Is the CCSD density matrix that of any state? AsO⁺ at 1.9 Å, (10e, 8o)

The bond is stretched from 1.56 to 1.9 Å. H is the Coulomb Hamiltonian of 10 electrons in the 8 natural orbitals of a ¹A₁ CASSCF/cc-pVDZ solution, with 15 inner orbitals (8 a₁, 1 a₂, 3 b₁, 3 b₂) kept full. This finite model is defined by its integrals in double precision, and its lower bounds say nothing about the continuum.

Orbitals (C2v labels; main atomic weights):
1 (a₁): O 2sσ
2 (a₁): As 4sσ
3 (a₁): σ; O 2p 69%, As 4p 29%
4 (b₁), 5 (b₂): π; O 2p 71%, As 4p 28%
6 (b₁), 7 (b₂): π*; As 4p 68%, O 2p 27%
8 (a₁): σ*; As 4p 57%, O 2p 25%

The determinant Φ with occupations |22222000⟩ lies at −2308.5573 hartree. E is H's lowest singlet eigenvalue, in millihartree (mEh) from there, and −E will be called the correlation energy. Which positivity conditions do the CCSD moments break, and does that take the CCSD energy below E?

Energy bounds are rounded outwards (lower ones down, upper ones up), and the Hartree–Fock, MP2, CCSD and CCSD(T) energies towards E. The bounds' gaps, and the percentages that follow, come from the printed numbers.

⟨H⟩ is linear in the one- and two-electron density matrices (the moments), so its minimum under conditions that every state obeys is a lower bound, here certified in interval arithmetic. The minimizing moments are called the optimum. With annihilators a, occupations n = a†a and their total N, ⟨B†B⟩ ≥ 0 for any linear combination B of monomials aa (D), a†a† (Q) or a†a (G). For aaa (T1) or a†aa (T2), the three-electron terms cancel in ⟨B†B + BB†⟩ ≥ 0. The moments are spin-invariant, and obey the sum rules ⟨X(N − 10)⟩ = ⟨XS_z⟩ = 0 for X = 1 or a†a.

Full CI (328 ¹A₁ functions) gives a state Ψ with the leading weights |22222000⟩ 0.826, |22211110⟩ 0.034, |22202200⟩ 0.033, |22220020⟩ 0.033, |22112101⟩ 0.018, |22121011⟩ 0.018. Ψ proves E ≤ −227.64 and is numerically exact, so a lower bound's gap to that is its own slack. MP2, CCSD (iterated from the CISD amplitudes) and CCSD(T) are floating-point values for the same H, on the restricted Hartree–Fock solution that Φ relaxes to. Its HOMO–LUMO gap is 0.49 hartree. In mEh from Φ, it lies at −3.98, MP2 at −270.77, CCSD at −208.89 and CCSD(T) at −223.08.

The CCSD moments are symmetrized matrix elements between its left (Λ) and right states. They obey the sum rules and give its energy, but since the two states differ, squares need not be positive. Like the optima, they are uncertified. In this selection, n with no arrow counts both spins, and S is an orbital's spin.
rounded mean of | Ψ | CCSD | DQG+T1+T2 | DQG
n₁ | 1.997 | 1.998 | 1.997 | 1.996
n₂ | 1.987 | 1.990 | 1.986 | 1.977
n₃ | 1.926 | 1.940 | 1.923 | 1.914
n₄, n₅ | 1.853 | 1.889 | 1.847 | 1.831
n₆, n₇ | 0.153 | 0.115 | 0.160 | 0.181
n₈ | 0.078 | 0.064 | 0.081 | 0.089
a†₆↑a†₆↓a₄↓a₄↑ | −0.185 | −0.173 | −0.188 | −0.206
a†₈↑a†₈↓a₃↓a₃↑ | −0.108 | −0.107 | −0.115 | −0.132
a†₆↑a†₆↓a₂↓a₂↑ | −0.045 | −0.042 | −0.046 | −0.060
S₄·S₆ | −0.031 | −0.021 | −0.029 | −0.029
S₃·S₈ | −0.028 | −0.020 | −0.024 | −0.029

An eigenvalue is the least value of a condition's mean square over B with coefficients of norm 1. For the CCSD moments:
condition | eigenvalue | its operator B
D | −0.0014 | 0.70 a₇↓a₆↑ − 0.70 a₇↑a₆↓ + 0.12 a₅↓a₄↑ − 0.12 a₅↑a₄↓ + …
Q | −0.0015 | 0.70 a†₄↑a†₄↓ − 0.70 a†₅↑a†₅↓ + 0.12 a†₆↑a†₆↓ − 0.12 a†₇↑a†₇↓ + …
G | −0.0013 | 0.70 a†₄↑a₆↓ − 0.70 a†₅↑a₇↓ + …
T1 | −0.0012 | 0.68 a₆↓a₆↑a₁↑ − 0.68 a₇↓a₇↑a₁↑ − 0.14 a₆↓a₆↑a₂↑ + 0.14 a₇↓a₇↑a₂↑ + 0.11 a₄↓a₄↑a₁↑ + …
T2 | −0.0035 | 0.47 n₆↑a₄↑ + 0.35 n₆↓a₄↑ + 0.29 a†₇↑a₆↑a₅↑ − 0.26 a†₈↑a₆↑a₃↑ − 0.26 a†₄↓a₆↓a₆↑ + …

CCSD violates D, for example on orbitals 4, 5 [π] and 6, 7 [π*]. Take B₁ = a₅↑a₄↑ and B₂ = a₇↑a₆↑.
rounded mean of | Ψ | CCSD
B₁†B₁ = n₄↑n₅↑ | 0.8644 | 0.8896
B₂†B₂ = n₆↑n₇↑ | 0.0119 | 0.0008
B₁†B₂ = a†₄↑a†₅↑a₇↑a₆↑ | −0.0546 | −0.0384
In the last column the cross term's size exceeds the Cauchy–Schwarz limit √(0.8896×0.0008) = 0.0267. For B = B₁ + 16B₂, ⟨B†B⟩ = 0.8896 + 256×0.0008 − 32×0.0384 = −0.1344, against 2.1636 in Ψ.

CCSD violates Q, for example on orbitals 4, 5 [π] and 6, 7 [π*]. Take B₁ = a†₆↑a†₇↑ and B₂ = a†₄↑a†₅↑.
rounded mean of | Ψ | CCSD
B₁†B₁ = (1−n₆↑)(1−n₇↑) = 1 − n₆↑ − n₇↑ + n₆↑n₇↑ | 0.8591 | 0.8854
B₂†B₂ = (1−n₄↑)(1−n₅↑) = 1 − n₄↑ − n₅↑ + n₄↑n₅↑ | 0.0113 | 0.0008
B₁†B₂ = a₇↑a₆↑a†₄↑a†₅↑ = a†₄↑a†₅↑a₇↑a₆↑ | −0.0546 | −0.0384
In the last column the cross term's size exceeds the Cauchy–Schwarz limit √(0.8854×0.0008) = 0.0266. For B = B₁ + 16B₂, ⟨B†B⟩ = 0.8854 + 256×0.0008 − 32×0.0384 = −0.1386, against 2.0047 in Ψ.

CCSD violates G, for example on orbitals 4, 5 [π] and 6, 7 [π*]. Take B₁ = a†₆↑a₅↓ and B₂ = a†₄↑a₇↓.
rounded mean of | Ψ | CCSD
B₁†B₁ = n₅↓(1−n₆↑) = n₅↓ − n₅↓n₆↑ | 0.8713 | 0.8962
B₂†B₂ = (1−n₄↑)n₇↓ = n₇↓ − n₄↑n₇↓ | 0.0211 | 0.0095
B₁†B₂ = a†₅↓a₆↑a†₄↑a₇↓ = −a†₄↑a†₅↓a₇↓a₆↑ | 0.1116 | 0.0962
In the last column the cross term's size exceeds the Cauchy–Schwarz limit √(0.8962×0.0095) = 0.0923. For B = B₁ − 8B₂, ⟨B†B⟩ = 0.8962 + 64×0.0095 − 16×0.0962 = −0.0350, against 0.4361 in Ψ.

CCSD violates T1, for example on orbitals 1 [O 2sσ], 4, 5 [π] and 6, 7 [π*]. Take B₁ = a₅↑a₄↑a₁↑ and B₂ = a₇↑a₆↑a₁↑ (braces are anticommutators).
rounded mean of | Ψ | CCSD
{B₁†, B₁} = n₁↑n₄↑n₅↑ + (1−n₁↑)(1−n₄↑)(1−n₅↑) = 1 − n₁↑ − n₄↑ − n₅↑ + n₁↑n₄↑ + n₁↑n₅↑ + n₄↑n₅↑ | 0.8632 | 0.8887
{B₂†, B₂} = n₁↑n₆↑n₇↑ + (1−n₁↑)(1−n₆↑)(1−n₇↑) | 0.0121 | 0.0011
{B₁†, B₂} = [n₁↑ + (1−n₁↑)]a†₄↑a†₅↑a₇↑a₆↑ = a†₄↑a†₅↑a₇↑a₆↑ | −0.0546 | −0.0384
In the last column the cross term's size exceeds the Cauchy–Schwarz limit √(0.8887×0.0011) = 0.0313. For B = B₁ + 18B₂, ⟨B†B + BB†⟩ = 0.8887 + 324×0.0011 − 36×0.0384 = −0.1373, against 2.8180 in Ψ.

CCSD violates T2, for example on orbitals 1 [O 2sσ], 4, 5 [π] and 6, 7 [π*]. Take B₁ = a†₇↓a₄↑a₁↓, B₂ = a†₆↓a₅↑a₁↓ and B₃ = a†₄↓a₇↑a₁↓.
rounded mean of | Ψ | CCSD
{B₁†, B₁} = n₁↓n₄↑(1−n₇↓) + (1−n₁↓)(1−n₄↑)n₇↓ = n₇↓ + n₁↓n₄↑ − n₁↓n₇↓ − n₄↑n₇↓ | 0.8706 | 0.8956
{B₂†, B₂} = n₁↓n₅↑(1−n₆↓) + (1−n₁↓)(1−n₅↑)n₆↓ | 0.8706 | 0.8956
{B₃†, B₃} = n₁↓(1−n₄↓)n₇↑ + (1−n₁↓)n₄↓(1−n₇↑) | 0.0219 | 0.0102
{B₁†, B₂} = −[n₁↓ + (1−n₁↓)]a†₄↑a†₆↓a₇↓a₅↑ = −a†₄↑a†₆↓a₇↓a₅↑ | 0.0033 | 0.0038
{B₁†, B₃} = −[n₁↓ + (1−n₁↓)]a†₄↑a†₄↓a₇↓a₇↑ = −a†₄↑a†₄↓a₇↓a₇↑ | 0.0160 | 0.0186
{B₂†, B₃} = −[n₁↓ + (1−n₁↓)]a†₄↓a†₅↑a₇↑a₆↓ = −a†₄↓a†₅↑a₇↑a₆↓ | 0.1116 | 0.0962
For B = B₁ + 4B₂ − 34B₃, the last column gives ⟨B†B + BB†⟩ = 0.8956 + 16×0.8956 + 1156×0.0102 + 8×0.0038 − 68×0.0186 − 272×0.0962 = −0.3844, against 8.6998 in Ψ.

The lower bounds L are:
conditions | L | gap over −E | seconds
DQ | −1468.97 | 545% | 0.07
DQG | −246.24 | 8.2% | 0.1
DQG+T1 | −242.54 | 6.5% | 0.2
DQG+T1+T2 | −230.95 | 1.5% | 1.4
Each comes with an identity ⟨H⟩ − L = a sum of squares, which holds for any moments that obey the sum rules. Split by condition, the certificates found give, in mEh:
certificate | moments | D | Q | G | T1 | T2 | rounding | ⟨H⟩ − L
DQ | Ψ | 93.83 | 1147.49 | – | – | – | 0.01 | 1241.33
DQ | CCSD | 89.33 | 1170.75 | – | – | – | 0.00 | 1260.08
DQG | Ψ | 0.31 | 4.81 | 13.47 | – | – | 0.01 | 18.60
DQG | CCSD | 0.21 | 5.11 | 32.03 | – | – | 0.00 | 37.35
DQG+T1 | Ψ | 0.00 | 1.63 | 9.21 | 4.05 | – | 0.01 | 14.90
DQG+T1 | CCSD | 0.00 | 2.53 | 28.93 | 2.19 | – | 0.00 | 33.65
DQG+T1+T2 | Ψ | 0.00 | 0.04 | 0.30 | 0.00 | 2.96 | 0.01 | 3.31
DQG+T1+T2 | CCSD | 0.00 | 0.46 | 1.91 | 0.00 | 19.69 | 0.00 | 22.06

CCSD is at least 18.75 mEh above E (about 8.2% of −E), although no state has its moments. CCSD(T) is at least 4.56 mEh above E (about 2.0% of −E). DQG already shows that MP2 is below E, and DQG+T1+T2 puts it at least 39.82 mEh below (about 17% of −E).